Sums of squares for a spin-½ chain with XIX, ZZ and Z terms

Each site n ∈ ℤ has a spin ½, with Pauli matrices Xₙ, Yₙ, Zₙ, and

H = Σₙ [−XₙXₙ₊₂ − 1.5 ZₙZₙ₊₁ + Zₙ].

Bound the ground-state energy per site, e, by writing H as a constant plus squares.

Bounds are rounded outwards (lower ones down, upper ones up), but values after ≈ are rounded to the nearest. Gaps come from the printed numbers.

Term by term, e ≥ −3.5. Anticommuting terms do better: (−X₁X₃ − 1.5Z₁Z₂)² = 3.25, which leaves Z₁, so e ≥ −1 − √3.25 ≥ −2.803.

A square A†A has a nonnegative mean, and a Pauli string's lies in [−1, 1]. Write ≃ for equality once summed over translates.
A = 6 + 3Z₁ − 3Z₁Z₂ − 2X₁X₃ has A†A = 58 + 36Z₁ − 18Z₂ − 36Z₁Z₂ − 24X₁X₃ ≃ 58 + 18Z₁ − 36Z₁Z₂ − 24X₁X₃.
The summand of H is then ≃ (1/24) A†A − 29/12 + (1/4) Z₁, so e ≥ −29/12 − 1/4 = −8/3 ≈ −2.6667.

A better choice:
B = 6Z₃ + 5Z₂Z₃ − 8iX₁Y₃ − 8Y₁Y₃ + X₃X₅ has B†B = 190 + 128Z₁ + 60Z₂ − 96X₁X₃ − 80X₁Z₂X₃ + 16X₁Z₃X₅ ≃ 190 + 188Z₁ − 96X₁X₃ − 80X₁Z₂X₃ + 16X₁Z₃X₅.
C = 6Z₃ + 5Z₃Z₄ − 8iX₁Y₃ − 8Y₁Y₃ + X₃X₅ has C†C = 190 + 128Z₁ + 60Z₄ − 96X₁X₃ − 80X₁X₃Z₄ + 16X₁Z₃X₅ ≃ 190 + 188Z₁ − 96X₁X₃ − 80X₁X₃Z₄ + 16X₁Z₃X₅.
D = 8 + 8Z₃ − 5Z₄ − 5Z₃Z₄ − 2iX₁Y₃ − 2X₃X₅ has D†D = 186 + 178Z₃ − 160Z₄ − 160Z₃Z₄ − 32X₁X₃ − 32X₃X₅ + 20X₃Z₄X₅ + 20X₁X₃Z₄ − 8X₁Z₃X₅ ≃ 186 + 18Z₁ − 160Z₁Z₂ − 64X₁X₃ + 20X₁Z₂X₃ + 20X₁X₃Z₄ − 8X₁Z₃X₅.
The summand of H is then ≃ (1/448) B†B + (1/448) C†C + (1/112) D†D − 281/112 − (1/14) Z₁Z₂, so e ≥ −281/112 − 1/14 = −289/112 ≈ −2.5804.

Matrix-product states of bond dimension χ give e ≤ −2.531 (χ = 2), −2.56350 (χ = 4) and −2.563529 (χ = 8 to 32). From its unrounded means, the best has ⟨B†B⟩ = 2.6, ⟨C†C⟩ = 2.7 and ⟨D†D⟩ = 0.31. With their weights these contribute 0.0058 + 0.0060 + 0.0028 = 0.0146 to its excess of about 0.0168 over −289/112, and the leftover strings the rest. The best product state found has −2.500000, which puts the correlation energy at about 0.063529. Gaps to −2.563529 below are fractions of that.

A semidefinite program finds the best squares built from all strings, of limited length, in a window of sites, with leftover terms of H bounded by their size:

most factors | most sites spanned | window | strings | e ≥ | gap | time
1 | 1 | 4 | 13 | −2.915 | 553% | 0.02 s
1 | 1 | 12 | 37 | −2.818 | 401% | 0.02 s
2 | 2 | 4 | 40 | −2.629 | 103% | 0.03 s
2 | 2 | 10 | 112 | −2.5663 | 4.4% | 0.09 s
2 | 3 | 6 | 100 | −2.5719 | 13% | 0.07 s
3 | 3 | 4 | 112 | −2.629 | 103% | 0.05 s
3 | 3 | 6 | 208 | −2.5718 | 13% | 0.2 s
2 | 3 | 10 | 184 | −2.56398 | 0.71% | 0.2 s
3 | 3 | 8 | 304 | −2.5649 | 2.2% | 0.9 s
3 | 3 | 12 | 496 | −2.563607 | 0.12% | 7 s
3 | 4 | 6 | 397 | −2.5718 | 13% | 0.8 s
4 | 4 | 6 | 640 | −2.5718 | 13% | 3 s

So −2.563607 ≤ e ≤ −2.563529. The lower bound comes from the row (3, 3, 12), by a separate certificate that is not printed. The row (2, 3, 10) falls from −2.56398 to −2.56417 when the squares may not use Xₙ anywhere, −2.56416 without Yₙ, −2.56409 without XₙXₙ₊₂, −2.56407 without ZₙZₙ₊₁, −2.56407 without the identity, −2.56406 without Zₙ, −2.56405 without YₙXₙ₊₂ and −2.56405 without XₙYₙ₊₂. Other strings, which it uses no more than these, were not tested.

uncertified mean | best row's optimum | trial state
XₙXₙ₊₂ | 0.130 | 0.129
ZₙZₙ₊₁ | 0.967 | 0.967
Zₙ | −0.983 | −0.983
XₙZₙ₊₁Xₙ₊₂ | −0.125 | −0.124
XₙXₙ₊₂Zₙ₊₃ | −0.126 | −0.125
XₙZₙ₊₂Xₙ₊₄ | −0.010 | −0.008